Weighted Anderson clusters for the spin-(½, 1) Heisenberg cross-coupled ladder

Each cell n ∈ ℤ has spins aₙ and bₙ of lengths ½ and 1 (ħ = 1), and

H = Σₙ [aₙ·aₙ₊₁ + bₙ·bₙ₊₁ − aₙ·bₙ + 0.25 (aₙ·bₙ₊₁ + bₙ·aₙ₊₁)].

Bound the ground-state energy per cell, e, by sharing each coupling among its copies in a finite cluster, equally and then optimally.

Gaps and percentage ranges come from the printed, rounded bounds, and the ranges are rounded outwards (lower ends down, upper ends up).

If the translates of K add up to H, then e is at least K's lowest level. All bounds are verified and rounded outwards. On the consecutive sites a₁, b₁, a₂, b₂ (written a₁…b₂), equal shares give

K = a₁·a₂ + b₁·b₂ − (1/2) (a₁·b₁ + a₂·b₂) + (1/4) (a₁·b₂ + b₁·a₂).

For total spin 0, with a₁ + b₁ of length ½ or 3/2, the matrix is [[−1/4, −√2/2], [−√2/2, −3]]. The sectors of K begin at −(13 + 3√17)/8 ≈ −3.1712 for total spin 0 (2 multiplets), −2.423 for 1 (4), −1.086 for 2 (3) and 1 for 3 (1). So e ≥ −3.172.

On a₁…b₃, equal shares give

K = (1/2) (a₁·a₂ + a₂·a₃ + b₁·b₂ + b₂·b₃) − (1/3) (a₁·b₁ + a₂·b₂ + a₃·b₃) + (1/8) (a₁·b₂ + a₂·b₃ + b₁·a₂ + b₂·a₃).

The sectors of K begin at −2.072 for total spin ½ (13 multiplets), −2.582 for 3/2 (17), −1.736 for 5/2 (12), −0.570 for 7/2 (5) and 1 for 9/2 (1). So e ≥ −2.582.

The lowest multiplet has ⟨a₁·b₁⟩ = 0.473, ⟨a₂·b₂⟩ = 0.450 and ⟨a₃·b₃⟩ = 0.473; ⟨a₁·b₂⟩ = −0.519 and ⟨a₂·b₃⟩ = −0.553; ⟨b₁·a₂⟩ = −0.553 and ⟨b₂·a₃⟩ = −0.519. To first order, moving part of a positive coupling to a copy with a higher mean, or of a negative coupling to a copy with a lower mean, raises the level. Optimizing and rounding gives

K = 0.5 a₁·a₂ + 0.5 a₂·a₃ + 0.5 b₁·b₂ + 0.5 b₂·b₃ + 0.275 a₁·b₁ − 1.55 a₂·b₂ + 0.275 a₃·b₃ + 0.2 a₁·b₂ + 0.05 a₂·b₃ + 0.05 b₁·a₂ + 0.2 b₂·a₃.

The sectors of K begin at −2.557 for total spin ½, −2.558 for 3/2, −1.721 for 5/2, −0.555 for 7/2 and 1 for 9/2. So e ≥ −2.558.

Matrix-product states of bond dimension χ give e ≤ −2.244 (χ = 2), −2.388 (χ = 4), −2.423 (χ = 8), −2.435 (χ = 16) and −2.437 (χ = 32 to 48). For 10 of the 14 clusters tried, picked by their results, the table has the lower bound with equal shares, that level's total spin, and the bound with optimized shares. A gap is the distance to −2.437 as a fraction of |e| ≈ 2.437.

cluster | spins | states | equal shares | total spin | gap | optimized | gap | time
a₁…b₂ | 4 | 36 | −3.172 | 0 | 30% | −3.172 | 30% | 0.01 s
b₁…b₃ | 5 | 108 | −2.719 | 1 | 12% | −2.710 | 11% | 0.02 s
a₁…b₃ | 6 | 216 | −2.582 | 3/2 | 5.9% | −2.558 | 5.0% | 0.04 s
a₁…a₄ | 7 | 432 | −2.606 | 1 | 6.9% | −2.558 | 5.0% | 0.1 s
a₁…b₄ | 8 | 1296 | −2.619 | 0 | 7.5% | −2.558 | 5.0% | 0.4 s
a₁…a₅ | 9 | 2592 | −2.590 | ½ | 6.3% | −2.535 | 4.0% | 0.8 s
b₁…b₅ | 9 | 3888 | −2.556 | 1 | 4.9% | −2.512 | 3.1% | 1 s
a₁…b₅ | 10 | 7776 | −2.522 | 3/2 | 3.5% | −2.487 | 2.1% | 3 s
b₁…a₆ | 10 | 7776 | −2.573 | ½ | 5.6% | −2.511 | 3.0% | 3 s
a₁…a₆ | 11 | 15552 | −2.536 | 1 | 4.1% | −2.487 | 2.1% | 12 s

So −2.487 ≤ e ≤ −2.437. The lower bound comes from the row a₁…b₅, whose shares are listed below. On a₁…a₅ optimizing gains 0.055. With the rest kept equal, reweighting aₙ·aₙ₊₁ and bₙ·bₙ₊₁ alone recovers 61% of the unrounded gain; aₙ·bₙ alone, 7%; aₙ·bₙ₊₁ and bₙ·aₙ₊₁ alone, 32%.

On a₁…b₅, the rounded shares below, listed from left to right, prove e ≥ −2.487. At the optimum, some state of the lowest level gives all copies of a term one mean. The means are uncertified.

term | copies' means at equal shares | new shares | common mean at the optimum | trial state
aₙ·aₙ₊₁ | −0.43, −0.36, −0.36, −0.43 | 0.16, 0.34, 0.34, 0.16 | −0.382 | −0.371
bₙ·bₙ₊₁ | −1.50, −1.28, −1.28, −1.50 | 0.16, 0.34, 0.34, 0.16 | −1.353 | −1.320
aₙ·bₙ | 0.47, 0.46, 0.47, 0.46, 0.47 | 0.1, −0.33, −0.55, −0.32, 0.1 | 0.474 | 0.475
aₙ·bₙ₊₁ | −0.55, −0.52, −0.51, −0.59 | 0.08, 0.08, 0.06, 0.03 | −0.556 | −0.544
bₙ·aₙ₊₁ | −0.59, −0.51, −0.52, −0.55 | 0.03, 0.06, 0.08, 0.08 | −0.556 | −0.544

The classical energy is −2, so fluctuations deepen it by 21.8 to 24.4%. Linear spin-wave theory gives −2.4038, above [−2.487, −2.437].

With coupling J on aₙ·bₙ₊₁ and bₙ·aₙ₊₁, the cluster a₁…b₃ has these rounded best shares. The upper bounds use χ ≤ 16.

J | equal-share bound | shares of aₙ·aₙ₊₁ | bₙ·bₙ₊₁ | aₙ·bₙ | aₙ·bₙ₊₁ | bₙ·aₙ₊₁ | e ≥ | e ≤
0.125 | −2.453 | 0.5, 0.5 | 0.5, 0.5 | 0.2, −1.4, 0.2 | 0.1, 0.025 | 0, 0.125 | −2.422 | −2.302
0.375 | −2.720 | 0.5, 0.5 | 0.5, 0.5 | 0.3, −1.6, 0.3 | 0.25, 0.125 | 0.1, 0.275 | −2.705 | −2.573
0.5 | −2.866 | 0.5, 0.5 | 0.5, 0.5 | 0.35, −1.7, 0.35 | 0.3, 0.2 | 0.2, 0.3 | −2.856 | −2.717
0.75 | −3.174 | 0.5, 0.5 | 0.5, 0.5 | 0.44, −1.88, 0.44 | 0.412, 0.338 | 0.338, 0.412 | −3.172 | −3.015